Which excitation classes a density-matrix bound needs: the nitrate ion (NO₃⁻), (12e, 10o)

The model geometry is planar D3h, with these bond lengths in Å: each N–O 1.24. H is the Coulomb Hamiltonian of 12 electrons in the 10 natural orbitals of a ¹A₁ CASSCF/def2-SVP solution, with 10 inner orbitals (6 a₁, 4 b₂) kept full. This finite model is defined by its integrals in double precision, and its lower bounds say nothing about the continuum.

Orbitals (C2v labels; main atomic weights):
1 (a₁): σ(N–O); O 2p 53%, N 2s 44%
2 (b₁): π(N–O); N 2p 54%, O 2p 46%
3 (a₂): nonbonding π; O2/O3 2p 99%
4 (b₁): nonbonding π; O1 2p 66%, O2/O3 2p 33%
5 (a₁): σ(N–O1); O1 2p 39%, N 2p 38%
6 (b₂): σ(N–O2, N–O3); O2/O3 2p 59%, N 2p 38%
7 (b₁): π*(N–O); O 2p 53%, N 2p 46%
8 (a₁): σ*(N–O); N 2s 46%, O 2p 44%
9 (a₁): σ*(N–O1); N 2p 43%, O1 2p 23%
10 (b₂): σ*(N–O2, N–O3); N 2p 43%, O2/O3 2p 36%

The determinant Φ with occupations |2222220000⟩ lies at −278.6835 hartree. E is H's lowest singlet eigenvalue, in millihartree (mEh) from there, and −E will be called the correlation energy. If operators are sorted by whether each index is filled or empty in Φ, which classes tighten the lower bound?

Energy bounds are rounded outwards (lower ones down, upper ones up). The gaps and percentages that follow come from the printed numbers.

⟨H⟩ is linear in the one- and two-electron density matrices (the moments), so its minimum under conditions that every state obeys is a lower bound, here certified in interval arithmetic. The minimizing moments are called the optimum. With annihilators a, occupations n = a†a and their total N, ⟨B†B⟩ ≥ 0 for any linear combination B of monomials aa (D), a†a† (Q) or a†a (G). For aaa (T1) or a†aa (T2), the three-electron terms cancel in ⟨B†B + BB†⟩ ≥ 0. The moments are spin-invariant, and obey the sum rules ⟨X(N − 12)⟩ = ⟨XS_z⟩ = 0 for X = 1 or a†a.

Full CI (3,564 ¹A₁ functions) gives a state Ψ with the leading weights |2222220000⟩ 0.920, |2220222000⟩ 0.0081, |2202222000⟩ 0.0081, |2212211100⟩ 0.0056, |2221121100⟩ 0.0056, |2122121010⟩ 0.0045 and occupations 1.981, 1.977, 1.970, 1.970, 1.967, 1.967, 0.080, 0.035, 0.025, 0.025. Ψ proves E ≤ −171.199 and is numerically exact, so a lower bound's gap to that is its own slack. DQG gives E ≥ −195.9 in 0.5 s, a gap of 24.701 mEh, or 14% of the correlation energy.

Write o for an annihilator on the filled orbitals 1, 2, 3, 4, 5 and 6, and v for one on the empty 7, 8, 9 and 10. The column Φ has ⟨B†B⟩, or ⟨B†B + BB†⟩, in Φ for a monomial B on distinct spin orbitals. Moments are uncertified. Barring one class of monomials from the B of DQG gives:
class | monomials | Φ | E ≥ without it | factor on the gap
oo (D) | C(12,2) = 66 | 1 | −198.8 | ×1.12
ov (D) | 12×8 = 96 | 0 | −196.6 | ×1.03
vv (D) | C(8,2) = 28 | 0 | −198.8 | ×1.12
o†o† (Q) | C(12,2) = 66 | 0 | −216.2 | ×1.82
o†v† (Q) | 12×8 = 96 | 0 | −206.4 | ×1.43
v†v† (Q) | C(8,2) = 28 | 1 | −212.0 | ×1.65
o†o (G) | 12×12 = 144 | 0 | −354.4 | ×7.42
o†v (G) | 12×8 = 96 | 0 | −822 | ×26.3
v†o (G) | 8×12 = 96 | 1 | −752 | ×23.5
v†v (G) | 8×8 = 64 | 0 | −391 | ×8.90

Without vv, the optimum violates D, for example on orbitals 1 [σ(N–O)], 5 [σ(N–O1)] and 9 [σ*(N–O1)]. Take B₁ = a₁↓a₁↑, B₂ = a₅↓a₅↑ and B₃ = a₉↓a₉↑.
rounded mean of | Ψ | optimum
B₁†B₁ = n₁↑n₁↓ | 0.984 | 0.985
B₂†B₂ = n₅↑n₅↓ | 0.972 | 0.974
B₃†B₃ = n₉↑n₉↓ | 0.004 | 0.005
B₁†B₂ = a†₁↑a†₁↓a₅↓a₅↑ | 0.002 | 0.006
B₁†B₃ = a†₁↑a†₁↓a₉↓a₉↑ | −0.019 | −0.060
B₂†B₃ = a†₅↑a†₅↓a₉↓a₉↑ | −0.054 | −0.075
For B = B₁ + B₂ + 11B₃, the last column gives ⟨B†B⟩ = 0.985 + 0.974 + 121×0.005 + 2×0.006 − 22×0.060 − 22×0.075 = −0.394, against 0.838 in Ψ.

Without o†o†, the optimum violates Q, for example on orbitals 3 [nonbonding π] and 7 [π*(N–O)]. Take B₁ = a†₇↑a†₇↓ and B₂ = a†₃↑a†₃↓.
rounded mean of | Ψ | optimum
B₁†B₁ = (1−n₇↑)(1−n₇↓) = 1 − n₇↑ − n₇↓ + n₇↑n₇↓ | 0.943 | 0.905
B₂†B₂ = (1−n₃↑)(1−n₃↓) = 1 − n₃↑ − n₃↓ + n₃↑n₃↓ | 0.009 | 0.005
B₁†B₂ = a₇↓a₇↑a†₃↑a†₃↓ = a†₃↑a†₃↓a₇↓a₇↑ | −0.089 | −0.152
In the last column the cross term's size exceeds the Cauchy–Schwarz limit √(0.905×0.005) = 0.067. For B = B₁ + 4B₂, ⟨B†B⟩ = 0.905 + 16×0.005 − 8×0.152 = −0.231, against 0.375 in Ψ.

Without o†v, the optimum violates G, for example on orbitals 1 [σ(N–O)], 5 [σ(N–O1)], 8 [σ*(N–O)] and 9 [σ*(N–O1)]. Take B₁ = a†₉↓a₅↓, B₂ = a†₅↑a₉↑ and B₃ = a†₁↑a₈↑.
rounded mean of | Ψ | optimum
B₁†B₁ = n₅↓(1−n₉↓) = n₅↓ − n₅↓n₉↓ | 0.980 | 0.899
B₂†B₂ = (1−n₅↑)n₉↑ = n₉↑ − n₅↑n₉↑ | 0.009 | 0.071
B₃†B₃ = (1−n₁↑)n₈↑ = n₈↑ − n₁↑n₈↑ | 0.006 | 0.054
B₁†B₂ = a†₅↓a₉↓a†₅↑a₉↑ = a†₅↑a†₅↓a₉↓a₉↑ | −0.054 | −0.250
B₁†B₃ = a†₅↓a₉↓a†₁↑a₈↑ = a†₁↑a†₅↓a₉↓a₈↑ | −0.035 | −0.222
B₂†B₃ = a†₉↑a₅↑a†₁↑a₈↑ = −a†₁↑a†₉↑a₈↑a₅↑ | 0.006 | 0.000
For B = B₁ + 2B₂ + 2B₃, the last column gives ⟨B†B⟩ = 0.899 + 4×0.071 + 4×0.054 − 4×0.250 − 4×0.222 + 8×0.000 = −0.489, against 0.732 in Ψ.

Now add one three-index class to DQG. An eigenvalue is the least value of a condition's mean square over B with coefficients of norm 1, here at the DQG optimum (– if above −10⁻⁵).
class | monomials | Φ | eigenvalue | E ≥ | gap closed
ooo (T1) | C(12,3) = 220 | 1 | – | −195.9 | 0%
oov (T1) | C(12,2)×8 = 528 | 0 | −0.0048 | −190.35 | 22%
ovv (T1) | 12×C(8,2) = 336 | 0 | −0.0038 | −192.7 | 13%
vvv (T1) | C(8,3) = 56 | 1 | – | −195.9 | 0%
o†oo (T2) | 12×C(12,2) = 792 | 0 | −0.00080 | −195.9 | 0%
o†ov (T2) | 12×12×8 = 1152 | 0 | −0.0043 | −191.14 | 19%
o†vv (T2) | 12×C(8,2) = 336 | 1 | – | −195.9 | 0%
v†oo (T2) | 8×C(12,2) = 528 | 1 | – | −195.9 | 0%
v†ov (T2) | 8×12×8 = 768 | 0 | −0.0036 | −192.6 | 13%
v†vv (T2) | 8×C(8,2) = 224 | 0 | – | −195.9 | 0%

Within oov, the DQG optimum violates T1, for example on orbitals 1 [σ(N–O)], 5 [σ(N–O1)], 6 [σ(N–O2, N–O3)], 9 [σ*(N–O1)] and 10 [σ*(N–O2, N–O3)]. Take B₁ = a₁₀↑a₆↑a₁↓ and B₂ = a₉↑a₅↑a₁↓ (braces are anticommutators).
rounded mean of | Ψ | DQG
{B₁†, B₁} = n₁↓n₆↑n₁₀↑ + (1−n₁↓)(1−n₆↑)(1−n₁₀↑) = 1 − n₁↓ − n₆↑ − n₁₀↑ + n₁↓n₆↑ + n₁↓n₁₀↑ + n₆↑n₁₀↑ | 0.0038 | −0.0006
{B₂†, B₂} = n₁↓n₅↑n₉↑ + (1−n₁↓)(1−n₅↑)(1−n₉↑) | 0.0038 | −0.0006
{B₁†, B₂} = [n₁↓ + (1−n₁↓)]a†₆↑a†₁₀↑a₉↑a₅↑ = a†₆↑a†₁₀↑a₉↑a₅↑ | 0.0017 | 0.0018
The last column's −0.0006 for B₁ is already impossible, and the cross term makes it worse. For B = B₁ − B₂, ⟨B†B + BB†⟩ = −0.0006 − 0.0006 − 2×0.0018 = −0.0048, against 0.0042 in Ψ. Alone, this 2×2 block gives E ≥ −195.5, closing 1.6% of the gap.

Two classes in the same B also bring their cross terms. The best six of the 21 pairs within T1 or T2:
pair | their separate shares | E ≥ | gap closed
o†oo with v†ov | 0% and 13% | −184.23 | 47%
o†ov with v†vv | 19% and 0% | −184.66 | 46%
o†ov with v†oo | 19% and 0% | −187.07 | 36%
oov with ovv | 22% and 13% | −187.41 | 34%
o†ov with v†ov | 19% and 13% | −187.69 | 33%
oov with vvv | 22% and 0% | −188.59 | 30%

Across o†oo and v†ov, the DQG optimum violates T2, for example on orbitals 1 [σ(N–O)], 5 [σ(N–O1)], 8 [σ*(N–O)] and 9 [σ*(N–O1)]. Take B₁ = a†₈↓a₉↓a₁↑ and B₂ = a†₁↓a₅↓a₁↑.
rounded mean of | Ψ | DQG
{B₁†, B₁} = n₁↑(1−n₈↓)n₉↓ + (1−n₁↑)n₈↓(1−n₉↓) = n₈↓ − n₁↑n₈↓ + n₁↑n₉↓ − n₈↓n₉↓ | 0.0132 | 0.0075
{B₂†, B₂} = n₁↑(1−n₁↓)n₅↓ + (1−n₁↑)n₁↓(1−n₅↓) | 0.0088 | 0.0031
{B₁†, B₂} = [n₁↑ + (1−n₁↑)]a†₁↓a†₉↓a₈↓a₅↓ = a†₁↓a†₉↓a₈↓a₅↓ | −0.0060 | −0.0062
In the last column the cross term's size exceeds the Cauchy–Schwarz limit √(0.0075×0.0031) = 0.0048. For B = B₁ + B₂, ⟨B†B + BB†⟩ = 0.0075 + 0.0031 − 2×0.0062 = −0.0018, against 0.0100 in Ψ. Alone, this 2×2 block gains next to nothing.

Across o†ov and v†vv, the DQG optimum violates T2, for example on orbitals 5 [σ(N–O1)], 6 [σ(N–O2, N–O3)], 8 [σ*(N–O)], 9 [σ*(N–O1)] and 10 [σ*(N–O2, N–O3)]. Take B₁ = a†₆↑a₈↑a₅↑, B₂ = a†₁₀↑a₉↑a₈↑ and B₃ = a†₆↑a₉↑a₅↑.
rounded mean of | Ψ | DQG
{B₁†, B₁} = n₅↑(1−n₆↑)n₈↑ + (1−n₅↑)n₆↑(1−n₈↑) = n₆↑ − n₅↑n₆↑ + n₅↑n₈↑ − n₆↑n₈↑ | 0.0159 | 0.0148
{B₂†, B₂} = n₈↑n₉↑(1−n₁₀↑) + (1−n₈↑)(1−n₉↑)n₁₀↑ | 0.0123 | 0.0102
{B₃†, B₃} = n₅↑(1−n₆↑)n₉↑ + (1−n₅↑)n₆↑(1−n₉↑) | 0.0089 | 0.0060
{B₁†, B₂} = −[n₈↑ + (1−n₈↑)]a†₅↑a†₁₀↑a₉↑a₆↑ = −a†₅↑a†₁₀↑a₉↑a₆↑ | −0.0053 | −0.0069
{B₁†, B₃} = [n₅↑(1−n₆↑) − (1−n₅↑)n₆↑]a†₈↑a₉↑ = (n₅↑ − n₆↑)a†₈↑a₉↑ | −0.0058 | −0.0064
{B₂†, B₃} = [n₉↑ + (1−n₉↑)]a†₆↑a†₈↑a₁₀↑a₅↑ = a†₆↑a†₈↑a₁₀↑a₅↑ | −0.0029 | −0.0032
For B = B₁ + B₂ + B₃, the last column gives ⟨B†B + BB†⟩ = 0.0148 + 0.0102 + 0.0060 − 2×0.0069 − 2×0.0064 − 2×0.0032 = −0.0020, against 0.0091 in Ψ. Alone, this 3×3 block gains next to nothing.

From the best pair, classes are added according to the eigenvalue that they expose at the last optimum.
added | eigenvalue | spin-adapted operators | E ≥ | gap over −E | DQG gap closed | seconds
o†oo, v†ov | −0.0067 | 594 | −184.23 | 7.6% | 47% | 1.2
o†vv | −0.0034 | 726 | −180.18 | 5.2% | 64% | 1.4
o†ov | −0.0015 | 1158 | −176.68 | 3.2% | 78% | 7.6
v†oo | −0.00068 | 1362 | −175.28 | 2.4% | 83% | 11
v†vv | −0.00050 | 1450 | −172.528 | 0.78% | 95% | 12
ooo, oov, ovv, vvv | not calculated | 1900 | −172.528 | 0.78% | 95% | 7.8

With 31% of the operators, o†oo and v†ov bring 50% of what all of T1 and T2 bring.